Certified correlations of a spin-½ Heisenberg strip with five sites, one square and one hexagon per cell

Each cell n ∈ ℤ has spins aₙ, bₙ, cₙ, dₙ and fₙ of length ½ (ħ = 1), and

H = Σₙ [0.75 (aₙ·bₙ + bₙ·fₙ + cₙ·aₙ₊₁ + fₙ·cₙ₊₁) + aₙ·dₙ + dₙ·fₙ + bₙ·cₙ].

Bound the mean of O = bₙ·cₙ, averaged over n, in every ground state, and then other correlations.

Bounds, including those on probabilities, are rounded outwards (lower ones down, upper ones up). Widths and probabilities come from the printed bounds.

The spectrum of O runs from −0.75 to 0.25. A matrix-product state of bond dimension χ = 48 has energy at most U = −2.3402 per cell. A ground state of H is a trial state for H + tΣₙO, so if that operator's energy is at least L(t), then t⟨O⟩ ≥ L(t) − U.

For t = 2, that operator is the sum of the translates of

K = 0.75 a₂·b₂ + 0.75 b₂·f₂ + a₂·d₂ + d₂·f₂ + 3 b₂·c₂ + 0.75 c₂·a₃ + 0.75 f₁·c₂.

The sectors of K begin at −3.603 for total spin ½, −3.364 for 3/2, −1.841 for 5/2 and 2 for 7/2. So ⟨O⟩ ≥ (−3.603 + 2.3402)/2 ≥ −0.632.

For t = −1, take

K = 0.75 a₂·b₂ + 0.75 b₁·f₁ + 0.1 a₁·d₁ + 0.9 a₂·d₂ + d₁·f₁ + 0.75 c₁·a₂ + 0.75 f₁·c₂.

The lowest sectors of K begin at −2.0972 for total spin ½, −2.0972 for 3/2 and −2.039 for 5/2. So ⟨O⟩ ≤ (−2.098 + 2.3402)/(−1) ≤ −0.242.

Averaged over translations, any state's density matrix on the consecutive sites c₁, d₁, f₁, a₂, b₂, c₂, d₂, f₂, a₃, b₃, c₃ (written c₁…c₃) has equal marginals on its first and last six spins. Minimizing the energy over all such matrices, at round values of t picked with hindsight from the optimization below, gives:

t | L(t) | ⟨O⟩
−2 | −2.216 | ≤ −0.062
−1 | −2.047 | ≤ −0.293
−0.5 | −2.195 | ≤ −0.290
0.5 | −2.657 | ≥ −0.634
1 | −2.939 | ≥ −0.599
2 | −3.566 | ≥ −0.613

With t optimized for each side, and shown rounded, the interval closes as follows. Each row rests on separate certificates, which are not printed. Widths are fractions of the operator's spectral range.

best cluster tried of each length, by L(0) | L(0) | best t (lower, upper) | ⟨O⟩ | width | time
f₁…a₃ | −2.626 | 2.04, −1.8 | −0.632 to 0.119 | 75% | 0.09 s
c₁…f₂ | −2.545 | 3.9, −0.903 | −0.734 to −0.041 | 69% | 0.1 s
a₁…d₂ | −2.479 | 2.0, −0.995 | −0.643 to −0.246 | 40% | 0.3 s
b₁…a₃ | −2.455 | 1.5, −0.9952 | −0.616 to −0.247 | 37% | 0.8 s
c₁…c₃ | −2.406 | 1.1, −0.736 | −0.599 to −0.306 | 29% | 2 s

Without any U, c₁…c₃ allows −0.75 to 0.25; with U = −1.49999 (χ = 1), −0.75 to 0.25; with U = −1.979 (χ = 2), −0.735 to 0.068; with U = −2.224 (χ = 4), −0.670 to −0.177; with U = −2.321 (χ = 8), −0.615 to −0.281.

The same method bounds other means. The last two columns, from the density matrix that gives L(0) and from the trial state, are uncertified.

operator | spectral range | proved on c₁…c₃ | width | at L(0) | trial state
aₙ·bₙ | 1 | −0.490 to −0.170 | 32% | −0.335 | −0.346
aₙ·dₙ | 1 | −0.625 to −0.287 | 34% | −0.475 | −0.468
bₙ·cₙ | 1 | −0.599 to −0.306 | 29% | −0.467 | −0.450
cₙ·aₙ₊₁ | 1 | −0.495 to −0.147 | 35% | −0.324 | −0.289
cₙ·dₙ | 1 | −0.339 to −0.022 | 32% | −0.182 | −0.167
fₙ·aₙ₊₁ | 1 | −0.313 to −0.001 | 31% | −0.157 | −0.143
aₙ·cₙ | 1 | 0.068 to 0.244 | 18% | 0.186 | 0.185
bₙ·dₙ | 1 | 0.122 to 0.25 | 13% | 0.212 | 0.212
dₙ·aₙ₊₁ | 1 | −0.040 to 0.224 | 26% | 0.128 | 0.108

These averages over n have consequences. The spins aₙ and dₙ are entangled for at least some n, as −0.287 < −0.25, the limit for separable states, and form a singlet with mean probability 53.7 to 87.5%. The spins bₙ and cₙ are entangled for at least some n, as −0.306 < −0.25, and form a singlet with mean probability 55.6 to 84.9%. The sign of ⟨dₙ·aₙ₊₁⟩ stays open.